Effective mass along ∇y from the ground state's density, in a centred rectangular lattice with plane group cm

In the infinite continuum, H = −∇² + (∇²√ρ)/√ρ has ground state √ρ, where

ρ = 1 − 0.7 C₁ − 0.35 C₂
C₁ = cos x sin y
C₂ = sin 2y

The coordinates are the phases of the reciprocal basis vectors, in which ∇² = ∂x² + 1.5∂y². For small k along ∇y the lowest band is φ|k|². Bound φ = m/m*, which is also a mean-field condensate's superfluid fraction at this density.

Bounds are rounded outwards (lower ones down, upper ones up). Percentages come from the printed numbers.

For periodic u, the state √ρ exp(iκ(y + u)) has energy κ²J, where J = ⟨ρ|∇(y + u)|²⟩ is a mean over the cell. The best u is exact to order κ², so φ = min J/1.5. Subdividing the cell proves 0.09 ≤ ρ ≤ 1.91, so φ ≥ 0.09. By Cauchy–Schwarz, any conserved current also gives a lower bound. A uniform one gives φ ≥ 1/⟨1/ρ⟩ ≥ 0.70, and straight streamlines (Leggett) the mean of each line's harmonic mean, φ ≥ 0.73. At fixed y, ρ averages to 1 − 0.35 sin 2y, so the best u(y) gives the harmonic mean of that, φ ≤ 0.94.

Any u has a residual r = ∇·ρ∇(y + u), and correcting it would lower J by exactly ⟨r (−∇·ρ∇)⁻¹ r⟩. Replacing ρ there by its extremes puts the minimum between J − R/0.09 and J − R/1.91, where R = ⟨r (−∇²)⁻¹ r⟩. These seven waves are needed, with −∇²f = tf:

wave | t | mean square
f₁ = cos x cos y | 2.5 | 1/4
f₂ = cos 2y | 6 | 1/2
f₃ = cos x sin y | 2.5 | 1/4
f₄ = sin 2y | 6 | 1/2
f₅ = cos 2x sin 2y | 10 | 1/4
f₆ = cos x sin 3y | 14.5 | 1/4
f₇ = sin 4y | 24 | 1/2

∇y·∇C₁ = 1.5 f₁ and ∇y·∇C₂ = 3 f₂. So u = 0 has r = −1.05 f₁ − 1.05 f₂ and R = 1.05²×(1/4)/2.5 + 1.05²×(1/2)/6 ≈ 0.2021, giving −0.50 ≤ φ ≤ 0.93, which gains nothing from below. Next vary u in f₁ and f₂.

−∇·(C₁∇f₁) = (3/4) f₄ + (5/4) f₅
−∇·(C₂∇f₁) = −(1/4) f₃ + (11/4) f₆
−∇·(C₁∇f₂) = −(3/2) f₃ + (9/2) f₆
−∇·(C₂∇f₂) = 6 f₇

With coefficients c₁ and c₂, J = 1.5 + 0.525 c₁ + 1.05 c₂ + 0.625 c₁² + 3 c₂². Near its minimum, u = −0.42 f₁ − 0.18 f₂ has J ≈ 1.298 and
r = 0.03 f₂ + 0.22575 f₃ − 0.2205 f₄ − 0.3675 f₅ − 0.97125 f₆ − 0.378 f₇.
Then R ≈ 0.0318 (its largest parts being 51% from f₆, 16% from f₃ and 13% from f₄), so 0.62 ≤ φ ≤ 0.86. The best u has the symmetry of ∇y·∇ρ, and all such waves up to a cutoff give:

symmetrized waves in u | J/1.5 ≤ | φ ≥ | φ ≤ | width/(1 − φ) | time
5 with t ≤ 6 | 0.86 | 0.68 | 0.86 | 107% | 5 ms
14 with t ≤ 22 | 0.843 | 0.780 | 0.840 | 36% | 1 ms
33 with t ≤ 46.5 | 0.834 | 0.823 | 0.834 | 6.5% | 0.9 ms
75 with t ≤ 112 | 0.8320 | 0.8308 | 0.8320 | 0.71% | 5 ms
167 with t ≤ 250 | 0.831760 | 0.831692 | 0.831757 | 0.039% | 2 ms
369 with t ≤ 554.5 | 0.83174556 | 0.83174483 | 0.83174552 | 0.00041% | 17 ms

So 1.20229081 ≤ m*/m ≤ 1.20229182. Second order in ρ − 1 gives 1 − 0.2021/1.5, which is provably too high, by about 20% of 1 − φ. Along ∇x, φ lies in [0.945, 0.946], so that direction is lighter.

Changing the modulation gives:

ρ | second order | certified φ
1 − 0.35 C₁ − 0.175 C₂ | 0.966 | [0.964, 0.965]
1 − 0.35 C₂ | 0.939 | [0.936, 0.937]
1 − 0.7 C₁ | 0.927 | [0.920, 0.921]